Order of two Bloch levels at X in a tetragonal lattice with space group P4̄2m

A particle in the infinite continuum has H = −∇² + V, with

V = −0.2 C₁ − 0.2 C₂ − 0.1 C₃
C₁ = cos x + cos y
C₂ = cos x cos y cos z
C₃ = sin x sin y sin z

The coordinates are the phases bᵢ·r of the cell's reciprocal basis, so ∇² = ∂x² + ∂y² + 0.75∂z², with energies in units of ħ²b₁²/2m. Reciprocal vectors G = (h, j, l) have integer entries, and |G|² = h² + j² + 0.75l².

At Bloch vector k = (1/2, 0, 0), sector A is even under (x, y, z) → (−x, −y, z) and (−x, y, −z). Sector B is even under (x, −y, −z), and odd under (−x, −y, z). Bound their lowest levels, E_A and E_B, and Δ = E_B − E_A.

Bounds are rounded outwards (lower ones down, upper ones up), and each term in a sum's upper bound is rounded up. Percentages and bounds on Δ come from the printed numbers.

Term by term V ≥ −(0.2×2 + 0.2×1 + 0.1×1) = −0.7, and subdividing the cell proves V ≥ v = −0.601.

Sector A has symmetrized waves of kinetic energy 0.25, 1, 1.25, …, of which seven are needed.

function | kinetic energy t | mean square
f₁ = cos(x/2) | 0.25 | 1/2
f₂ = cos(x/2) cos y | 1.25 | 1/4
f₃ = cos(x/2) cos y cos z | 2 | 1/8
f₄ = sin(x/2) sin y sin z | 2 | 1/8
f₅ = cos(3x/2) | 2.25 | 1/2
f₆ = cos(3x/2) cos y cos z | 4 | 1/8
f₇ = sin(3x/2) sin y sin z | 4 | 1/8

C₁f₁ = (1/2) f₁ + f₂ + (1/2) f₅
C₂f₁ = (1/2) f₃ + (1/2) f₆
C₃f₁ = (1/2) f₄ + (1/2) f₇
Vf₁ = −0.1 f₁ − 0.2 f₂ − 0.1 f₃ − 0.05 f₄ − 0.1 f₅ − 0.1 f₆ − 0.05 f₇

So f₁ has energy θ = 0.25 − 0.1 = 0.15, and squared couplings (after normalization) w₂ = 0.2²/2 = 0.02, w₃ = 0.1²/4 = 0.0025, w₄ = 0.05²/4 = 0.000625, w₅ = 0.1² = 0.01, w₆ = 0.1²/4 = 0.0025 and w₇ = 0.05²/4 = 0.000625. Orthogonal to f₁, H ≥ t + v ≥ 1 − 0.601 = 0.399. By the Schur complement, any E below 0.399 with Σ w/(t + v − E) ≤ θ − E is a lower bound. At E = 0.103 the sum is 0.02/0.546 + 0.003125/1.296 + 0.01/1.546 + 0.003125/3.296 ≤ 0.0367 + 0.0025 + 0.0065 + 0.0010 = 0.0467, and θ − E = 0.047, so E_A ≥ 0.103. Temple's inequality, with variance Σw = 0.03625 and the second level at least 0.399, gives 0.15 − 0.03625/0.249 ≥ 0.004. V averages −0.1 in f₂, so f₁ + u f₂ has energy (0.15 − 0.2 u + 0.575 u²)/(1 + 0.5 u²), and u = 0.2 gives E_A ≤ 0.131.

Sector B starts at t = 0.25, 1, 1.25, …, of which seven are needed.

function | t | mean square
g₁ = sin(x/2) | 0.25 | 1/2
g₂ = sin(x/2) cos y | 1.25 | 1/4
g₃ = cos(x/2) sin y sin z | 2 | 1/8
g₄ = sin(x/2) cos y cos z | 2 | 1/8
g₅ = sin(3x/2) | 2.25 | 1/2
g₆ = cos(3x/2) sin y sin z | 4 | 1/8
g₇ = sin(3x/2) cos y cos z | 4 | 1/8

C₁g₁ = −(1/2) g₁ + g₂ + (1/2) g₅
C₂g₁ = −(1/2) g₄ + (1/2) g₇
C₃g₁ = (1/2) g₃ − (1/2) g₆
Vg₁ = 0.1 g₁ − 0.2 g₂ − 0.05 g₃ + 0.1 g₄ − 0.1 g₅ + 0.05 g₆ − 0.1 g₇

Here θ = 0.25 + 0.1 = 0.35, and w₂ = 0.2²/2 = 0.02, w₃ = 0.05²/4 = 0.000625, w₄ = 0.1²/4 = 0.0025, w₅ = 0.1² = 0.01, w₆ = 0.05²/4 = 0.000625 and w₇ = 0.1²/4 = 0.0025. E must stay below 1 − 0.601 = 0.399. At E = 0.283 the sum is 0.02/0.366 + 0.003125/1.116 + 0.01/1.366 + 0.003125/3.116 ≤ 0.0547 + 0.0029 + 0.0074 + 0.0011 = 0.0661, and θ − E = 0.067, so E_B ≥ 0.283. Temple's inequality, with variance Σw = 0.03625, gives 0.35 − 0.03625/0.049 ≥ −0.390. V averages 0.1 in g₂, so g₁ + u g₂ has energy (0.35 − 0.2 u + 0.675 u²)/(1 + 0.5 u²), and u = 0.2 gives E_B ≤ 0.331.

So far 0.152 ≤ Δ ≤ 0.228, which already puts A lower. Now let P project on a sector's n functions of least kinetic energy, listed above or not. Ritz's upper bound ignores the rest. Schur's lower bound keeps the couplings to them, but lowers V to −0.601 among them. Aronszajn's lowers W = V + 0.601 ≥ 0 to WP(PWP)⁻¹PW, and also bounds the second level, which Temple's inequality needs.

sector | n | Ritz (upper) | Schur | Aronszajn | Temple | (upper − best lower)/splitting | time
A | 1 | 0.150 | 0.103 | 0.107 | 0.004 | 22% | 4 ms
A | 3 | 0.1304 | 0.1202 | 0.1205 | 0.1073 | 5.0% | 4 ms
A | 7 | 0.1238 | 0.1224 | 0.1225 | 0.1180 | 0.65% | 5 ms
A | 16 | 0.122678 | 0.122659 | 0.122660 | 0.122529 | 0.0090% | 6 ms
A | 37 | 0.12266133 | 0.12266122 | 0.12266122 | 0.12265985 | 5.5×10⁻⁵% | 9 ms
B | 1 | 0.350 | 0.284 | 0.289 | −0.390 | 31% | 4 ms
B | 3 | 0.331 | 0.318 | 0.319 | 0.306 | 6.0% | 5 ms
B | 7 | 0.3235 | 0.3222 | 0.3223 | 0.3187 | 0.60% | 5 ms
B | 16 | 0.322505 | 0.322487 | 0.322487 | 0.322368 | 0.0090% | 6 ms
B | 37 | 0.32248898 | 0.32248888 | 0.32248888 | 0.32248775 | 5.0×10⁻⁵% | 8 ms

Hence 0.19982755 ≤ Δ ≤ 0.19982776, and A is lower. Among all the levels at this k (uncertified), E_A is band 1 and E_B is band 2.

First-order perturbation theory gives Δ = 0.2. Second order gives 0.15 − 0.02/1 − 0.003125/1.75 − 0.01/2 − 0.003125/3.75 ≈ 0.122381 for A, which is provably too low, by about 0.14% of |Δ|. For B it gives 0.35 − 0.02/1 − 0.003125/1.75 − 0.01/2 − 0.003125/3.75 ≈ 0.322381, which is provably too low, by about 0.054% of |Δ|.

Against E_B ≈ 0.322489, at n = 7 the Ritz value, 0.323462, is 0.000973 too high and the Schur bound, 0.322297, is 0.000192 too low. The omitted part of the state has mean kinetic energy 3.9 and mean potential −0.02 (uncertified), where the bound assumes −0.601. Giving every omitted function the least of their kinetic energies, 3.25, makes the Schur bound 0.321950, which multiplies its error by 2.8. Using the floor −0.7 instead makes the Schur bound 0.322257, which multiplies its error by 1.2.